Weighted clusters for the spin-1/2 Heisenberg model in a field on the stacked square-octagon lattice, J = (1, 1, 1), h = 2.5

Spins 1/2 sit on the infinite stacked square-octagon lattice (identical layers directly above each other). Its 3D cell has four sites (A1 to A4), and A4(0,−1,0) is A4 shifted by (0,−1,0) cells. Each cell's ten bonds form three symmetry classes:
class 1, J₁ = 1: A1–A2, A1–A3, A2–A4, A3–A4 (in a layer, making squares)
class 2, J₂ = 1: A1–A4(0,−1,0), A2–A3(1,0,0) (in a layer, making dimers)
class 3, J₃ = 1: A1–A1(0,0,1), A2–A2(0,0,1), A3–A3(0,0,1), A4–A4(0,0,1) (between layers, making chains)
H = Σ J Sᵢ·Sⱼ − h Σ Sᶻᵢ counts each bond once, with h = 2.5 and ħ = 1. Bound the ground-state energy per site, e.

Bounds are rounded outwards (lower ones down, upper ones up). Unless stated otherwise, gaps and percentages come from the printed numbers.

Let c₁, c₂, c₃ be the means of ⟨S·S⟩ over each class and m that of ⟨Sᶻ⟩ over the sites. Then e = c₁ + 0.5 c₂ + c₃ − 2.5 m. Let each bond take the field 0.5 |J| from each end. One bond splits by its total Sᶻ, with levels −0.75, 0.25, −0.25, 0.75. Term by term, e ≥ −(5/2) × 0.75 = −1.8750.

Any state bounds e from above. These repeat a unit along the given cell vectors, perhaps with commuting or disjoint gates on top, so that interval arithmetic can evaluate them on the infinite lattice.
optimized unit | repeated by | e ≤
eight unentangled spins | (1,0,1) (0,1,1) (0,0,2) | −0.9375 + 10⁻⁶
eight spins with 20 commuting gates exp(−iθSᶻSᶻ), one a bond, in local axes | (1,0,1) (0,1,1) (0,0,2) | −1.0139
one 16-site cluster | (1,0,1) (1,0,−3) (0,1,1) | −0.9989
one 16-site cluster joined by four 4-site gates | (1,0,1) (1,0,−3) (0,1,1) | −1.0219

For Anderson's cluster bound, spread one cell's total couplings, 4 for c₁, 2 for c₂, 4 for c₃ and −10 for m, over the matching terms in a cluster, to make an operator W. Averaged over its symmetry copies, ⟨W⟩ = 4e in the ground state, so e ≥ λ/4 for its lowest eigenvalue λ. The weights can be tuned, and other terms added with weights that cancel over equivalent places, since neither changes that average. These are six of 48 clusters tried with tuned weights, each the best trade-off of bound and simplicity in its size range, except V, picked as a weaker contrast:
I, A1 with its five neighbours: A1, A4(0,−1,0), A2, A3, A1(0,0,1), A1(0,0,−1)
II, A1 with its five neighbours and two further sites: A1, A4(0,−1,0), A2, A3, A1(0,0,1), A1(0,0,−1), A2(0,0,1), A2(0,0,−1)
III, a class-3 bond with its eight neighbours: A1, A1(0,0,1), A4(0,−1,0), A4(0,−1,1), A1(0,0,−1), A1(0,0,2), A2, A3, A2(0,0,1), A3(0,0,1)
IV, a class-3 bond with its eight neighbours and two further sites: A1, A1(0,0,1), A4(0,−1,0), A4(0,−1,1), A1(0,0,−1), A1(0,0,2), A2, A3, A2(0,0,1), A3(0,0,1), A4, A4(0,0,1)
V, a hexagon with six of its 14 neighbours: A1, A2, A4, A4(0,0,1), A3(0,0,1), A1(0,0,1), A3, A2(0,0,1), A1(0,1,0), A4(0,−1,0), A1(0,1,1), A4(0,−1,1)
VI, a class-3 bond with its eight neighbours and four further sites: A1, A1(0,0,1), A4(0,−1,0), A4(0,−1,1), A1(0,0,−1), A1(0,0,2), A2, A3, A2(0,0,1), A3(0,0,1), A4, A4(0,0,1), A4(0,−1,−1), A4(0,−1,2)

The table has certified lower bounds on e, with the number of free weights in brackets. The gap is from a row's best bound to the best trial state's energy, relative to that energy's magnitude, 1.0219.
cluster | sites | bonds by class | equal weights | tuned weights | added pair terms | added three-site terms | gap | seconds
I | 6 | 2+1+2 | −1.7084 | −1.1299 (3) | none free | none free | 11% | 0.5
II | 8 | 4+1+4 | −1.3626 | −1.1195 (8) | −1.1043 (22) | −1.1009 (70) | 7.7% | 2
III | 10 | 4+2+6 | −1.3669 | −1.1015 (6) | −1.0840 (16) | −1.0826 (50) | 5.9% | 6
IV | 12 | 8+2+7 | −1.2515 | −1.0912 (9) | −1.0730 (31) | −1.0688 (129) | 4.6% | 36
V | 12 | 8+4+6 | −1.1505 | −1.1250 (4) | −1.1161 (12) | −1.1141 (34) | 9.0% | 8
VI | 14 | 8+4+9 | −1.1527 | −1.0857 (12) | −1.0684 (50) | not run | 4.6% | 21
On VI, tuned weights close 51% of the gap from −1.1527 and added pair terms 13%. The 10 sites of III beat the 12 of V by 0.0315.

Number the sites of IV from 1 to 12. Each row's terms share its weight evenly.
for | terms | equal weight | mean in a ground state of that W | tuned weight
c₁ | 1–7, 1–8, 2–9, 2–10 | 2 | −0.276 | 3.47
c₁ | 7–11, 8–11, 9–12, 10–12 | 2 | −0.167 | 0.53
c₂ | 1–3, 2–4 | 2 | −0.486 | 2
c₃ | 1–2 | 4/7 | −0.210 | 1.87
c₃ | 1–5, 2–6 | 8/7 | −0.180 | 1.45
c₃ | 3–4 | 4/7 | −0.095 | 0.2
c₃ | 7–9, 8–10 | 8/7 | −0.045 | 0.43
c₃ | 11–12 | 4/7 | −0.374 | 0.05
m | 1, 2 | −5/3 | −0.089 | −5.67
m | 3, 4 | −5/3 | 0.267 | −1.15
m | 5, 6 | −5/3 | 0.473 | −0.61
m | 7, 8, 9, 10 | −10/3 | 0.336 | −2.24
m | 11, 12 | −5/3 | 0.177 | −0.33
Equal weights let m be −0.089 on site 1 but 0.473 on the equivalent site 5. Tuning gives these two terms the weights −2.8 and −0.31, and both means become 0.187 in a mixture of the tuned W's lowest states. For total Sᶻ = 0, 1, 2, 3, 4, W's lowest levels are −4.1020, −4.2774, −4.3649, −4.3643, −4.2518, and no other sector goes below the least of them. With these rounded weights, interval Cholesky factorization proves W ≥ −4.3649, so e ≥ −1.0913. The table's −1.0912 comes from a separate certificate, with the weights tuned to seven decimals.

That optimum still tells apart operators that the lattice makes equivalent. Added terms equalize the sets (a), (b) and (c) in turn, each the best of up to four tried, using five of the 22 further free weights.
set | added terms | mean just before its turn | weight
(a) | SˣSˣ + SʸSʸ on 1–9, 1–10, 2–7, 2–8 | 0.181 | −1.25
(a) | SˣSˣ + SʸSʸ on 5–7, 5–8, 6–9, 6–10 | 0.224 | 0.73
(a) | SˣSˣ + SʸSʸ on 7–12, 8–12, 9–11, 10–11 | 0.205 | 0.52
(b) | SˣSˣ + SʸSʸ on 1–11, 2–12 | 0.168 | −0.65
(b) | SˣSˣ + SʸSʸ on 7–8, 9–10 | 0.225 | 0.65
(c) | SˣSˣ + SʸSʸ on 1–12, 2–11 | −0.175 | 0.44
(c) | SˣSˣ + SʸSʸ on 5–11, 6–12 | −0.207 | −0.22
(c) | SˣSˣ + SʸSʸ on 7–10, 8–9 | −0.198 | −0.22
The 13 earlier weights are now 3.81, 0.19, 2, 1.9, 1.79, 0.17, 0.07, 0.07, −6.51, −1.07, −0.62, −1.58, −0.22. With this rounding, W ≥ −4.3142, so e ≥ −1.0786, a gain of 0.0127. With unrounded weights, the three steps bring 45%, 44% and 11% of the gain. The table's −1.0730 comes from a separate certificate, with all 31 free weights tuned to seven decimals.

The best lower bound is the table's entry for VI with added pair terms, whose certificate isn't printed. So −1.0684 ≤ e ≤ −1.0219, which is 0.0844 to 0.1309 below the unentangled state's −0.9375. Diagonalizing 16 sites with periods (1,0,1) (1,0,−3) (0,1,1) gives an uncertified −1.0539.
uncertified mean | optimum of cluster VI | best trial state | difference × coefficient in e
c₁ | −0.2256 | −0.2051 | 0.0205
c₂ | −0.2305 | −0.1998 | 0.0154
c₃ | −0.2135 | −0.1954 | 0.0181
m | 0.2056 | 0.2086 | −0.0075
The last column adds up to 0.0465, which is cluster VI's gap.

Retuning cluster IV, without added terms, at other values of h gives these bounds, beside its uncertified means:
h | e ≥ | c₁ | c₂ | c₃ | m
1 | −0.8985 | −0.32 | −0.35 | −0.33 | 0.07
1.5 | −0.9416 | −0.31 | −0.34 | −0.31 | 0.10
2 | −1.0064 | −0.27 | −0.30 | −0.27 | 0.16
3 | −1.2003 | −0.18 | −0.20 | −0.18 | 0.25
3.5 | −1.3288 | −0.13 | −0.15 | −0.13 | 0.28
4.5 | −1.6667 | 0.08 | 0.08 | 0.08 | 0.42
Used as a trial state at another h, the original ground state has energy e + (−m)(h − 2.5), which can't be below that row's bound. Since e ≤ −1.0219, h = 3.5 gives m ≤ (−1.3288 + 1.0219)/(−1) ≤ 0.307 and h = 1 gives m ≥ (−0.8985 + 1.0219)/1.5 ≥ 0.082.